Zero-range trimers of two identical ⁴¹K bosons and one ⁸⁷Sr atom

Two identical ⁴¹K bosons and one ⁸⁷Sr atom are at rest in the continuum, with orbital angular momentum L = 0. Units are such that ħ²/2m = 1 and 41/87. The ⁴¹K–⁸⁷Sr and ⁴¹K–⁴¹K pairs have zero-range s-wave forces, which act only while the third particle's wave number q is below Λ = 1. The scattering length is a₁ = −20, −100, −3000, ∞, 5000, 100 or 40 for the first, with a₂ = ∞. Enclose the trimers' energies E = −B.

Bounds and ranges are rounded outwards (lower ends down, upper ends up), with λ and each entry of Schur's maximum rounded up. Percentage excesses and successive ratios come from the printed bounds.

Counting levels. Below the dimer threshold, the number of levels under −B equals the number of eigenvalues above 1 of the Skorniakov–Ter-Martirosian kernel K(q, q′) on 0 < q < Λ (Birman–Schwinger). With k = ħ²/2m, a pair ij and its spectator l have kinetic energy κp² + νq², where κ = kᵢ + kⱼ and ν = kₗ + kᵢkⱼ/κ, and d(q) is the pair's inverse scattering amplitude. Passing a particle k from a pair κ to a pair κ′ contributes w/(π sin φ) times the Legendre function Q₀(z) = artanh(1/z), where sin φ = k/√(κκ′) and w counts the exchanges:
⁴¹K–⁸⁷Sr has κ = 128/87 and ν = 169/128, so d₁(q) = √(0.8974q² + (87/128)B) − 1/a₁;
⁴¹K–⁴¹K has κ = 2 and ν = 169/174, so d₂(q) = √(0.4856q² + (1/2)B) − 1/a₂;
w = 1 and sin φ ≈ 0.3203 give K₁₁ ≈ 0.9937 Q₀[((128/87)q² + (128/87)q′² + B)/((82/87)qq′)]/√(d₁(q) d₁(q′));
w = √2 and sin φ ≈ 0.5830 give K₁₂ ≈ 0.7722 Q₀[(2q² + (128/87)q′² + B)/(2qq′)]/√(d₁(q) d₂(q′)).
K is symmetric, and its other blocks vanish. These decimals are rounded, and everything is calculated from the unrounded κ, ν and sin φ.

Scale invariance. At B = 1/a = 0 and without the cut-off, each block multiplies q^(is − 1/2) by 2w sinh(φs)/[s sin 2φ cosh(πs/2)], with q measured in units of √κ. At s = 0 these form the matrix [1.0746, 1.8582; 1.8582, 0], whose top eigenvalue is at most λ = 2.472. It falls to 1 at s₀ ∈ [1.02690, 1.02691], so when every a is infinite there is an Efimov tower, with energy ratios tending to exp(2π/s₀) ≈ 454.2. Since Q₀ is positive and falls as B grows, Schur's test rules out levels below −B if d(q) ≥ λq√(ν/κ) for all q < Λ. Take a₁ = 40, where the threshold is at B ≈ 0.0009195. The worst q is Λ, so B ≤ max of κ(λΛ√(ν/κ) + 1/a)² − νΛ², that is of 6.93 and 4.97.

Sharper tests. A trace of K² or K⁴ below 1 also excludes levels. For two-sided bounds, K is interpolated at n Gauss points on each of about 5 panels (more at shallower depths). Analyticity bounds the error in the Hilbert–Schmidt norm by a δ ∝ 3⁻ⁿ, and no eigenvalue moves by more. For the lowest level:
test | B ≥ | B ≤ | its excess over the best lower bound | time
Schur's test | – | 6.93 | 10612% | <0.01 s
tr K² < 1 | – | 0.107 | 65% | 0.07 s
tr K⁴ < 1 | – | 0.0705 | 9.0% | 0.06 s
n = 7, δ ≈ 0.086 | 0.042 | 0.098 | 51% | 0.08 s
n = 10, δ ≈ 0.0032 | 0.0636 | 0.0658 | 1.7% | 0.09 s
n = 14, δ ≈ 3.9×10⁻⁵ | 0.064682 | 0.064708 | 0.020% | 0.1 s
n = 19, δ ≈ 1.6×10⁻⁷ | 0.06469520 | 0.06469544 | 0.00037% | 0.1 s
At that level K's largest eigenvalues in size are about 1.000, −0.556, 0.187, −0.108 and 0.035; all but the 1 are slack in the traces. The leading eigenvector is 64% ⁴¹K–⁸⁷Sr and 36% ⁴¹K–⁴¹K. As the depth below threshold shrinks, the three highest eigenvalues rise (uncertified; the trace runs over all, unrounded):
depth | first | second | third | tr K²
6 | 0.0440 | 0.00018 | 1.0×10⁻⁶ | 0.002558
0.6 | 0.3873 | 0.0223 | 0.00149 | 0.1974
0.06 | 1.016 | 0.1937 | 0.0371 | 1.404
0.006 | 1.546 | 0.5164 | 0.1579 | 3.489
0.0006 | 1.963 | 0.8638 | 0.3264 | 5.994
6×10⁻⁶ | 2.453 | 1.189 | 0.4816 | 9.262
6×10⁻⁸ | 2.547 | 1.233 | 0.5011 | 9.880

The spectrum, with n = 19 (14 for the last column) and up to five levels. Depths are measured from the threshold.
a₁ | threshold B | depths of the levels | any other is shallower than
−20 | 0 | [0.03912, 0.03913] | 1×10⁻⁹
−100 | 0 | [0.05186, 0.05187]; [8.971×10⁻⁶, 8.972×10⁻⁶] | 1×10⁻⁹
−3000 | 0 | [0.05525, 0.05526]; [0.0001133, 0.0001134]; [6.190×10⁻⁸, 6.192×10⁻⁸] | 1×10⁻⁹
∞ | 0 | [0.055368, 0.055370]; [0.00011904, 0.00011906]; [2.6208×10⁻⁷, 2.6210×10⁻⁷] | 1×10⁻⁹
5000 | 5.885×10⁻⁸ | [0.05544, 0.05545]; [0.0001225, 0.0001226]; [3.970×10⁻⁷, 3.971×10⁻⁷] | 1×10⁻⁹
100 | 0.0001471 | [0.05885, 0.05886]; [0.0002235, 0.0002236] | 1×10⁻⁸
40 | 0.0009195 | [0.06377, 0.06378]; [0.0001867, 0.0001868] | 9×10⁻⁸
At a = ∞ successive ratios lie in [465.0, 465.2] and [454.1, 454.3], against the limit of about 454.2.